Frustrating spins 3/2 and 5/2 on a square pyramid

Sites 1, 3, 4, 5 have spin s = 3/2; site 2 has spin s = 5/2. H = Σ J Sᵢ·Sⱼ over 8 bonds:
J = 2 on 1–5, 3–5
J = 1 on 1–2, 1–4, 2–3, 3–4
J = x on 2–5, 4–5
As x rises from 0, bound the first point x* at which the ground state's total spin changes.

Bounds are rounded outwards (lower ones down, upper ones up), and the intercepts and slopes of the states' lines are rounded up. Percentages come from the printed bounds.

Write H = A + xB. For x ≤ 0, Lieb–Mattis applies to the sublattices {1,3} and {2,4,5}, of spins 2×3/2 = 3 and 5/2 + 2×3/2 = 11/2, so S = 5/2. Let E be the lowest energy with S = 5/2, and F that of the other 8 sectors. Certified diagonalization (<0.1 s) gives, at x = 0:
S | multiplets | energy ≥ | slope ⟨B⟩ ≤
1/2 | 21 | −19.373 | 2.948
3/2 | 36 | −22.178 | 4.387
5/2 | 43 | −25.034 | 5.856
7/2 | 40 | −20.850 | 5.660
9/2 | 31 | −15.410 | 5.430
11/2 | 20 | −8.645 | 5.213
The 3 sectors left out have energy ≥ −0.435.

Split B into solvable pieces, with S(…) summing spins:
  S₅·S(2,4) ≥ −(3/2)×(4 + 1) = −7.5
So B ≥ −7.5. By Weyl, F ≥ −22.178 − 7.5x while E's state at x = 0 gives E ≤ −25.033 + 5.856x, so x* ≥ 2.855/13.356 ≥ 0.213.

E and F are concave, so they lie above their chords and below their states' lines ⟨A⟩ + x⟨B⟩. The spin holds while one of E's lines is under F's chords, and has changed once one of F's lines is under E's chords. A coarse scan first finds the spin changed at x = 1.5, so start there.
x = 1.5: E ≥ −18.919 with line −15.098 − 2.546x, and F ≥ −20.092 (S = 3/2) with line −16.505 − 2.39x.
  −25.033 + 5.856x minus F's chord is −2.855 at 0 and 3.843 at 1.5, so x* ≥ 1.5×2.855/6.698 ≥ 0.63.
  −16.505 − 2.39x minus E's chord is 8.529 at 0 and −1.171 at 1.5, so x* ≤ 1.5×8.529/9.7 ≤ 1.32.
x = 1: E ≥ −19.501 with line −23.999 + 4.501x, and F ≥ −19.501 (S = 3/2) with line −19.142 − 0.357x.
  −23.999 + 4.501x minus F's chord is −1.821 at 0 and 0.003 at 1, so x* ≥ 1×1.821/1.824 ≥ 0.9983.
  −19.142 − 0.357x minus E's chord is 0.002 at 1 and −0.7585 at 1.5, so x* ≤ 1 + 0.5×0.002/0.7605 ≤ 1.0014.

So 0.9983 ≤ x* ≤ 1.0014. The width is 0.31% of the lower end, and Weyl's bound reached 21% of that end. To first order in x, S = 3/2 would cross at (−22.178 + 25.034)/(5.856 − 4.387) ≈ 1.94. Classical spins start to cant near 0.857. Further diagonalization finds a ground state with S = 3/2 at x = 1.01 and 1.5; S = 1/2 or 3/2 (tied to rounding) at x = 2; S = 1/2 at x = 3, 5 and 10.